A quantum Hall bilayer at total filling 2/5 of graphene's N = 3 Landau level, with bare Coulomb repulsion

Spin-polarized electrons, half in each of two infinite planes, are confined to graphene's N = 3 Landau level, at total filling ν = 2/5, with no tunnelling. Lengths are in magnetic lengths ℓ, and energies in e²/ℓ. The pair potential is v(r) = 1/r, with transform v̂(k) = 2π/k. The level's form factor is F = 1 − (5/4)x + (1/4)x² − (1/96)x³, with x = k². Between the layers it is v_o = v(√(r² + d²)), for separations d = 0.5, 1.5 and 3. We bound ε, the least interaction energy per particle less the uniform mean field, in this projected model.

Bounds are rounded outwards: lower ones and their terms down, and upper ones (the trial states' energies) up. Gaps and percentages come from the printed numbers.

A particle has on average aₘ ≥ 0 partners of relative angular momentum m in its own layer, and bₘ ≥ 0 in the other. The guiding centres Rⱼ have three nonnegative structure factors s = ⟨|Σⱼσⱼ exp(ik·Rⱼ)|²⟩/N, averaged over angles. In s₊, σ = 1 and the mean density's peak is removed; in s₋, σ = ±1 by layer; and in sₓ, σ flips the layer. With [f] = ∫s f exp(−x/2) dx, x = k² and Laguerre's Lₘ(x),

aₘ = 2/5 − 2(−1)ᵐ + ([Lₘ]₊ + [Lₘ]₋)/2, bₘ = 2/5 + ([Lₘ]₊ − [Lₘ]₋)/2, [Lₘ]ₓ = (−1)ᵐ(2 − bₘ).

The last relation holds because swapping a pair's labels is, by the statistics, swapping its positions. Likewise aₘ = 0 for even m. With U_± = F²(v̂ ± v̂_o)/(8π), ε = ε₀ + ([U₊]₊ + [U₋]₋)/2, where ε₀ = −½∫(U₊ + U₋) exp(−x/2) dx = −0.31517, rounded down. Since s ≥ 0, any W ≤ U has [W] ≤ [U], and any Y ≥ 0 has [Y] ≥ 0. A certificate is a W whose moment the constraints bound from below. Interval arithmetic proves each inequality for all x > 0.

d = 0.5.
W₊ = 0.02995L₀ − 0.00005L₁ + 0.0139L₂ + 0.00545L₃ + 0.0158L₄ + 0.0159L₅ + 0.0083L₆ + 0.00125L₇ = 0.0905 − 0.24535x + 0.4348x²/2 − 0.4374x³/6 + 0.26355x⁴/24 − 0.09195x⁵/120 + 0.01705x⁶/720 − 0.00125x⁷/5040 ≤ U₊
W₋ = 0.02285L₀ + 0.00005L₁ + 0.0103L₂ + 0.00555L₃ + 0.0127L₄ + 0.0121L₅ + 0.0063L₆ + 0.00105L₇ = 0.0709 − 0.19375x + 0.3407x²/2 − 0.3401x³/6 + 0.20445x⁴/24 − 0.07195x⁵/120 + 0.01365x⁶/720 − 0.00105x⁷/5040 ≤ U₋
Y = 0.0002L₀ − 0.0001L₁ + 0.0001L₂ − 0.0001L₃ + 0.0001L₄ − 0.0001L₇ = 0.0001 + 0.0005x − 0.0017x²/2 + 0.0032x³/6 − 0.0034x⁴/24 + 0.0021x⁵/120 − 0.0007x⁶/720 + 0.0001x⁷/5040 ≥ 0

x | 0.5 | 1 | 1.4 | 2 | 4.2 | 5.8 | 6.8 | 9.7
U₊ | 0.1145 | 0.00004 | 0.0273 | 0.0898 | 0.0620 | 0.0022 | 0.0751 | 0.8120
W₊ | 0.0137 | −0.0001 | 0.0113 | 0.0389 | 0.0338 | 0.0015 | 0.0658 | 0.7689
U₋ | 0.0200 | 0.00001 | 0.0079 | 0.0305 | 0.0293 | 0.0012 | 0.0430 | 0.5293
W₋ | 0.0100 | −0.0012 | 0.0076 | 0.0296 | 0.0290 | −0.0013 | 0.0383 | 0.5225
Y | 0.0002 | 0.0002 | 0.0001 | 0.0002 | 0.0006 | 0.0004 | 0.0006 | 0.0108

So [W₊]₊ + [W₋]₋ − [Y]ₓ = 0.1562 − 0.181ν + 0.0073b₀ + 0.0037b₂ + 0.011a₃ + 0.0032b₄ + 0.028a₅ + 0.0038b₅ + 0.002b₆ + 0.0023a₇ + 0.0003b₇, and ε ≥ −0.31517 + 0.04190 = −0.27327.

d = 1.5.
W₊ = 0.03535L₀ + 0.014L₂ + 0.00935L₃ + 0.0186L₄ + 0.01765L₅ + 0.0095L₆ + 0.00205L₇ = 0.1065 − 0.29005x + 0.5157x²/2 − 0.522x³/6 + 0.3211x⁴/24 − 0.1177x⁵/120 + 0.02385x⁶/720 − 0.00205x⁷/5040 ≤ U₊
W₋ = 0.03465L₀ + 0.0135L₂ + 0.00935L₃ + 0.0186L₄ + 0.01765L₅ + 0.0095L₆ + 0.00205L₇ = 0.1053 − 0.28905x + 0.5152x²/2 − 0.522x³/6 + 0.3211x⁴/24 − 0.1177x⁵/120 + 0.02385x⁶/720 − 0.00205x⁷/5040 ≤ U₋
Y = 0.0001L₀ ≥ 0

x | 0.5 | 1 | 1.1 | 1.5 | 2 | 4.3 | 4.8 | 7.1
U₊ | 0.09056 | 0.00003 | 0.00215 | 0.02860 | 0.06736 | 0.04247 | 0.01819 | 0.09541
W₊ | 0.01587 | −0.00027 | 0.00171 | 0.01862 | 0.04655 | 0.04032 | 0.01790 | 0.08272
U₋ | 0.04398 | 0.00002 | 0.00141 | 0.02074 | 0.05294 | 0.03884 | 0.01688 | 0.09196
W₋ | 0.01511 | −0.00072 | 0.00131 | 0.01835 | 0.04635 | 0.03880 | 0.01574 | 0.07601
Y | 0.00010 | 0.00010 | 0.00010 | 0.00010 | 0.00010 | 0.00010 | 0.00010 | 0.00010

So [W₊]₊ + [W₋]₋ − [Y]ₓ = 0.191 − 0.213ν + 0.0008b₀ + 0.0005b₂ + 0.0187a₃ + 0.0353a₅ + 0.0041a₇, and ε ≥ −0.31517 + 0.05290 = −0.26227.

d = 3.
W₊ = 0.0362L₀ − 0.00005L₁ + 0.01365L₂ + 0.0099L₃ + 0.01925L₄ + 0.0183L₅ + 0.00985L₆ + 0.00215L₇ = 0.10925 − 0.2996x + 0.53475x²/2 − 0.54215x³/6 + 0.33375x⁴/24 − 0.12255x⁵/120 + 0.0249x⁶/720 − 0.00215x⁷/5040 ≤ U₊
W₋ = 0.0362L₀ + 0.00005L₁ + 0.01375L₂ + 0.0099L₃ + 0.01935L₄ + 0.0183L₅ + 0.00985L₆ + 0.00225L₇ = 0.10965 − 0.301x + 0.53755x²/2 − 0.54605x³/6 + 0.33735x⁴/24 − 0.12465x⁵/120 + 0.0256x⁶/720 − 0.00225x⁷/5040 ≤ U₋
Y = 0.0002L₀ − 0.0001L₁ + 0.0001L₂ + 0.0001L₄ − 0.0001L₇ = 0.0002 + 0.0002x − 0.0014x²/2 + 0.0031x³/6 − 0.0034x⁴/24 + 0.0021x⁵/120 − 0.0007x⁶/720 + 0.0001x⁷/5040 ≥ 0

x | 0.5 | 1.1 | 1.8 | 4.3 | 4.4 | 6.8 | 10.1 | 15
U₊ | 0.07533 | 0.00185 | 0.04756 | 0.04074 | 0.03577 | 0.05905 | 0.7782 | 0.7217
W₊ | 0.01584 | 0.00172 | 0.03713 | 0.04058 | 0.03562 | 0.04139 | 0.7738 | 0.3468
U₋ | 0.05921 | 0.00170 | 0.04589 | 0.04057 | 0.03564 | 0.05900 | 0.7781 | 0.7217
W₋ | 0.01581 | 0.00160 | 0.03703 | 0.04033 | 0.03538 | 0.04169 | 0.7742 | 0.4363
Y | 0.00018 | 0.00008 | 0.00012 | 0.00088 | 0.00088 | 0.00040 | 0.00891 | 0.02249

So [W₊]₊ + [W₋]₋ − [Y]ₓ = 0.1934 − 0.2185ν + 0.0002b₀ + 0.0198a₃ + 0.0366a₅ + 0.0044a₇, and ε ≥ −0.31517 + 0.05300 = −0.26217.

Upper bounds come from Hartree–Fock states. In a coherent one every electron is in the layers' even superposition, and in a staggered one each layer has its own shifted copy of the pattern.

State | d = 0.5 | d = 1.5 | d = 3
coherent uniform occupation | −0.1095 | −0.0959 | −0.0865
coherent stripes | −0.2308 (period 6.6) | −0.2046 (period 6.7) | −0.1838 (period 6.7)
coherent triangular Wigner crystal | −0.2087 | −0.1886 | −0.1689
coherent triangular crystal of 2-particle bubbles | −0.2230 | −0.1993 | −0.1789
coherent triangular crystal of 3-particle bubbles | −0.2350 | −0.2084 | −0.1871
coherent triangular crystal of 4-particle bubbles | −0.2300 | −0.2046 | −0.1840
coherent triangular crystal of 5-particle bubbles | −0.2163 | −0.1938 | −0.1753
staggered stripes | −0.2182 (period 12) | −0.2135 (period 6.5) | −0.2137 (period 6.5)
staggered triangular Wigner crystal | −0.2259 | −0.2239 | −0.2232
staggered square Wigner crystal | −0.2204 | −0.2220 | −0.2222
staggered square crystal of 2-particle bubbles | −0.2381 | −0.2323 | −0.2288

Optimized lower bounds follow, first from the pair constraints up to a given m, and last with one group of them left out.

Constraints | d = 0.5 | d = 1.5 | d = 3 | Time
s ≥ 0 alone | −0.3152 | −0.3152 | −0.3152 | –
m ≤ 1 | −0.3152 | −0.3152 | −0.3152 | 0.2 s
m ≤ 3 | −0.3152 | −0.3152 | −0.3152 | 0.3 s
m ≤ 5 | −0.2985 | −0.2971 | −0.2971 | 0.2 s
m ≤ 7 | −0.2716 | −0.2618 | −0.2611 | 0.2 s
m ≤ 11 | −0.2713 | −0.2596 | −0.2585 | 0.4 s
m ≤ 15 | −0.2709 | −0.2594 | −0.2583 | 0.6 s
m ≤ 19 | −0.2709 | −0.2594 | −0.2582 | 0.7 s
m ≤ 19 without the statistics' zeros | −0.2709 | −0.2596 | −0.2583 | –
m ≤ 18 without aₘ ≥ 0 | −0.3136 | −0.3135 | −0.3135 | –
m ≤ 19 without bₘ ≥ 0 | −0.2749 | −0.2601 | −0.2583 | –
m ≤ 19 without sₓ ≥ 0 | −0.2709 | −0.2594 | −0.2582 | –

With gaps relative to the best trial energy:
At d = 0.5, −0.2709 ≤ ε ≤ −0.2381 (14%).
At d = 1.5, −0.2594 ≤ ε ≤ −0.2323 (12%).
At d = 3, −0.2582 ≤ ε ≤ −0.2288 (13%).

The first amplitudes at the relaxations' optima are uncertified, and 0 means under 0.0005.

m | 0 | 1 | 2 | 3 | 4 | 5 | 6 | 7
pseudopotential Vₘ in a layer | 0.470 | 0.349 | 0.345 | 0.310 | 0.306 | 0.282 | 0.247 | 0.214
d = 0.5, Vₘ across | 0.401 | 0.331 | 0.311 | 0.288 | 0.272 | 0.252 | 0.229 | 0.209
d = 0.5, aₘ | 0 | 0.28 | 0 | 0 | 0 | 0 | 0 | 0
d = 0.5, bₘ | 0 | 1.55 | 0 | 0.59 | 0 | 0 | 0 | 0.28
d = 1.5, Vₘ across | 0.309 | 0.279 | 0.260 | 0.243 | 0.228 | 0.214 | 0.201 | 0.189
d = 1.5, aₘ | 0 | 0.39 | 0 | 0 | 0 | 0 | 0 | 0
d = 1.5, bₘ | 0 | 1.49 | 0 | 0 | 0.41 | 0 | 0 | 2.47
d = 3, Vₘ across | 0.228 | 0.214 | 0.203 | 0.193 | 0.184 | 0.175 | 0.168 | 0.161
d = 3, aₘ | 0 | 0.42 | 0 | 0 | 0 | 0 | 0 | 0
d = 3, bₘ | 0 | 1.39 | 0 | 0 | 0 | 0.37 | 1.63 | 0.93